Bounds on the charge gap of phenazine in the Hubbard model

The molecule is C₁₂H₈N₂, with the SMILES c1ccc2nc3ccccc3nc2c1. Its 14 heavy atoms, numbered in that order, have one π orbital each, and the 16 bonds are 1–2–…–14, 1–14, 4–13 and 6–11. The Hamiltonian is H = −t Σ hᵢⱼ + Σ εᵢnᵢ + U Σ nᵢ↑nᵢ↓, where hᵢⱼ = Σσ (c†ᵢσ cⱼσ + h.c.) hops along a bond. Here t = 1 and U = 8, so energies are in units of t. The site energy εᵢ is −0.5 on nitrogens 5 and 12, and 0 elsewhere.

E(N) is the lowest energy of this finite lattice model with N π electrons and any spin. We bound Δ = E(15) + E(13) − 2E(14), the model's ionization energy less its electron affinity.

Bounds are rounded outwards (lower ones down, upper ones up). Differences and percentages come from the printed numbers.

The Hückel levels are −2.5237, −2, −1.6120, −1.4744, −1 (twice), −0.5852, 0.2084, 1 (twice), 1.2898, 1.3617, 2 and 2.3355, so 14 free electrons close a shell below a gap of 0.7936. Atom by atom, the frontier orbitals are (0.22, −0.22, −0.36, 0.02, 0.38, 0.02, −0.36, −0.22, 0.22, 0.36, −0.02, −0.38, −0.02, 0.36) at −0.5852 and (0.22, 0.22, −0.26, −0.16, 0.46, −0.16, −0.26, 0.22, 0.22, −0.26, −0.16, 0.46, −0.16, −0.26) at 0.2084.

energy | N = 13 | N = 14 | N = 15 | second difference
free electrons | −19.8054 | −20.3906 | −20.1822 | 0.7936
least interaction energy | 0 | 0 | 8 | 8
best determinant found (upper bounds) | −5.895 | −4.920 | 1.831 | 5.776
matrix-product state (upper bounds) | −7.769 | −6.100 | 0.024 | 4.455

To prove Δ > 0, lower bounds on E(13) and E(15) must add up to more than 2×(−6.100) = −12.200. For each N we minimize ⟨H⟩ over moments for which ⟨A†B⟩ is a positive semidefinite matrix and ⟨A†(Σnᵢ − N)⟩ = 0, averaging over the four permutations of the atoms that preserve H, and verify the dual solution in interval arithmetic. For N = 13 and 15 every multiplet has a member with total Sᶻ = ½, so that is fixed too. Rung 0 draws A and B from 1, cᵢσ, nᵢ, nᵢ↑nᵢ↓, cᵢ↑cᵢ↓ and the spins Sᵢ, and each later rung adds a family, all together with adjoints, spin-rotated images and i ↔ j.

rung | added | most moments | seconds | E(13) ≥ | E(14) ≥ | E(15) ≥ | Δ ≥ | Δ ≤
0 | – | 346 | 0.8 | −19.806 | −20.314 | −12.175 | −19.781 | 32.883
1 | nᵢ↓cᵢ↑ on the 14 atoms | 494 | 1.0 | −10.099 | −7.759 | −2.202 | −0.101 | 7.773
2 | Sᶻᵢcⱼ↑ + S⁻ᵢcⱼ↓ on the 16 bonds | 1146 | 5.6 | −9.141 | −6.921 | −1.280 | 1.779 | 6.097
3 | Sᶻᵢcₖ↑ + S⁻ᵢcₖ↓ on the 22 pairs i, k two bonds apart | 2816 | 42 | −8.842 | −6.537 | −0.988 | 2.370 | 5.329
4 | nᵢcⱼ↑ on the 16 bonds | 4407 | 170 | −8.670 | −6.528 | −0.825 | 2.705 | 5.311

Rung 2 is the first to prove Δ > 0. By the last, 14 electrons are favoured over both 13 and 15 for every chemical potential between −6.100 + 8.670 = 2.570 and −0.825 + 6.100 = 5.275. From rung 2 on, the interaction provably widens the free gap of 0.7936. Rung 3 shows that the determinants' 5.776 is too high. The last brackets on the three energies are 0.901, 0.428 and 0.849 wide, which makes that on Δ 2.606 wide, or 58% of the trial states' |Δ|.

Rung 3 gives these bounds when it is told less about the sector.

rung 3 with | E(13) ≥ | E(14) ≥ | E(15) ≥ | Δ ≥ | Δ ≤
no condition on Sᶻ | −8.881 | −6.537 | −1.028 | 2.291 | 5.329
only ⟨Σnᵢ⟩ = N | −8.881 | −6.537 | −1.028 | 2.291 | 5.329

These are some of the last rung's uncertified moments, with the symmetry-averaged trial states' in brackets.

moment | N = 13 | N = 14 | N = 15
⟨n₁⟩ | 0.946 (0.950) | 1.000 (1.000) | 1.041 (1.032)
⟨n₃⟩ | 0.934 (0.936) | 0.999 (1.000) | 1.054 (1.047)
⟨n₄⟩ | 0.894 (0.895) | 0.996 (0.996) | 1.099 (1.096)
⟨n₅⟩ | 0.952 (0.937) | 1.010 (1.009) | 1.112 (1.151)
Σ⟨nᵢ↑nᵢ↓⟩ | 0.510 (0.509) | 0.617 (0.582) | 1.510 (1.513)

For other values of U rung 2 gives:

U | E(13) | E(14) | E(15) | Δ ≥ | trial Δ | Δ ≤
1 | [−17.146, −17.019] | [−17.195, −17.103] | [−16.450, −16.351] | 0.610 | 0.836 | 1.020
2 | [−15.029, −14.660] | [−14.562, −14.284] | [−13.265, −12.952] | 0.274 | 0.956 | 1.512
4 | [−12.093, −11.177] | [−10.777, −10.089] | [−8.257, −7.418] | −0.172 | 1.583 | 2.959
16 | [−6.935, −5.602] | [−4.173, −3.643] | [8.924, 10.201] | 9.275 | 11.885 | 12.945